Frustrating spins 1/2 on an 11-site fragment of the triangular lattice

All 11 sites have spin s = 1/2. H = Σ J Sᵢ·Sⱼ over 14 bonds:
J = 4 on 3–5, 5–6, 6–7, 7–9
J = 1 on 1–3, 2–3, 3–4, 8–9, 9–10, 9–11
J = x on 1–4, 2–5, 7–8, 10–11
As x rises from 0, bound the first point x* at which the ground state's total spin changes.

Bounds are rounded outwards (lower ones down, upper ones up), and the intercepts and slopes of the states' lines are rounded up. Percentages come from the printed bounds.

Write H = A + xB. For x ≤ 0, Lieb–Mattis applies to the sublattices {1,2,4,5,7,8,10,11} and {3,6,9}, of spins 8×1/2 = 4 and 3×1/2 = 3/2, so S = 5/2. Let E be the lowest energy with S = 5/2, and F that of the other 5 sectors. Certified diagonalization (<0.1 s) gives, at x = 0:
S | multiplets | energy ≥ | slope ⟨B⟩ ≤
1/2 | 132 | −8.683 | 0.728
3/2 | 165 | −8.896 | 0.780
5/2 | 110 | −9.092 | 0.832
7/2 | 44 | −7.226 | 0.567
9/2 | 10 | −1.905 | 0.766
11/2 | 1 | 5.499 | 1.001

Split B into solvable pieces:
  S₁·S₄ ≥ −(1/2)×(1/2 + 1) = −0.75; likewise S₁₀·S₁₁
  S₂·S₅ ≥ −(1/2)×(1/2 + 1) = −0.75; likewise S₇·S₈
So B ≥ −2×0.75 − 2×0.75 = −3. By Weyl, F ≥ −8.896 − 3x while E's state at x = 0 gives E ≤ −9.091 + 0.832x, so x* ≥ 0.195/3.832 ≥ 0.0508.

E and F are concave, so they lie above their chords and below their states' lines ⟨A⟩ + x⟨B⟩. The spin holds while one of E's lines is under F's chords, and has changed once one of F's lines is under E's chords. A coarse scan first finds the spin changed at x = 0.5, so start there.
x = 0.5: E ≥ −8.688 with line −9.078 + 0.783x, and F ≥ −8.904 (S = 1/2) with line −8.325 − 1.156x.
  −9.091 + 0.832x minus F's chord is −0.195 at 0 and 0.229 at 0.5, so x* ≥ 0.5×0.195/0.424 ≥ 0.22.
  −8.325 − 1.156x minus E's chord is 0.767 at 0 and −0.215 at 0.5, so x* ≤ 0.5×0.767/0.982 ≤ 0.40.
x = 0.3: E ≥ −8.847 with line −9.087 + 0.805x, and F ≥ −8.769 (S = 3/2) with line −8.706 − 0.205x.
  [0, 0.3] is safe: at worst, at 0.3, −8.845 < −8.769.
  −9.087 + 0.805x minus F's chord is −0.0765 at 0.3 and 0.2195 at 0.5, so x* ≥ 0.3 + 0.2×0.0765/0.296 ≥ 0.351.
  −8.706 − 0.205x minus E's chord is 0.0795 at 0.3 and −0.1205 at 0.5, so x* ≤ 0.3 + 0.2×0.0795/0.2 ≤ 0.380.
x = 0.4: E ≥ −8.7663 with line −9.0837 + 0.7937x, and F ≥ −8.7895 (S = 3/2) with line −8.7014 − 0.22x.
  −9.0837 + 0.7937x minus F's chord is −0.07659 at 0.3 and 0.02328 at 0.4, so x* ≥ 0.3 + 0.1×0.07659/0.09987 ≥ 0.3766.
  −8.7014 − 0.22x minus E's chord is 0.0796 at 0.3 and −0.0231 at 0.4, so x* ≤ 0.3 + 0.1×0.0796/0.1027 ≤ 0.3776.

So 0.3766 ≤ x* ≤ 0.3776. The width is 0.27% of the lower end, and Weyl's bound reached 13% of that end. To first order in x, S = 3/2 would cross at (−8.896 + 9.092)/(0.832 − 0.78) ≈ 3.77. Classical spins start to cant near 0.500. Further diagonalization finds a ground state with S = 3/2 at x = 0.379; S = 1/2 at x = 0.5, 1 and 1.5; S = 3/2 at x = 2, 3, 5 and 10.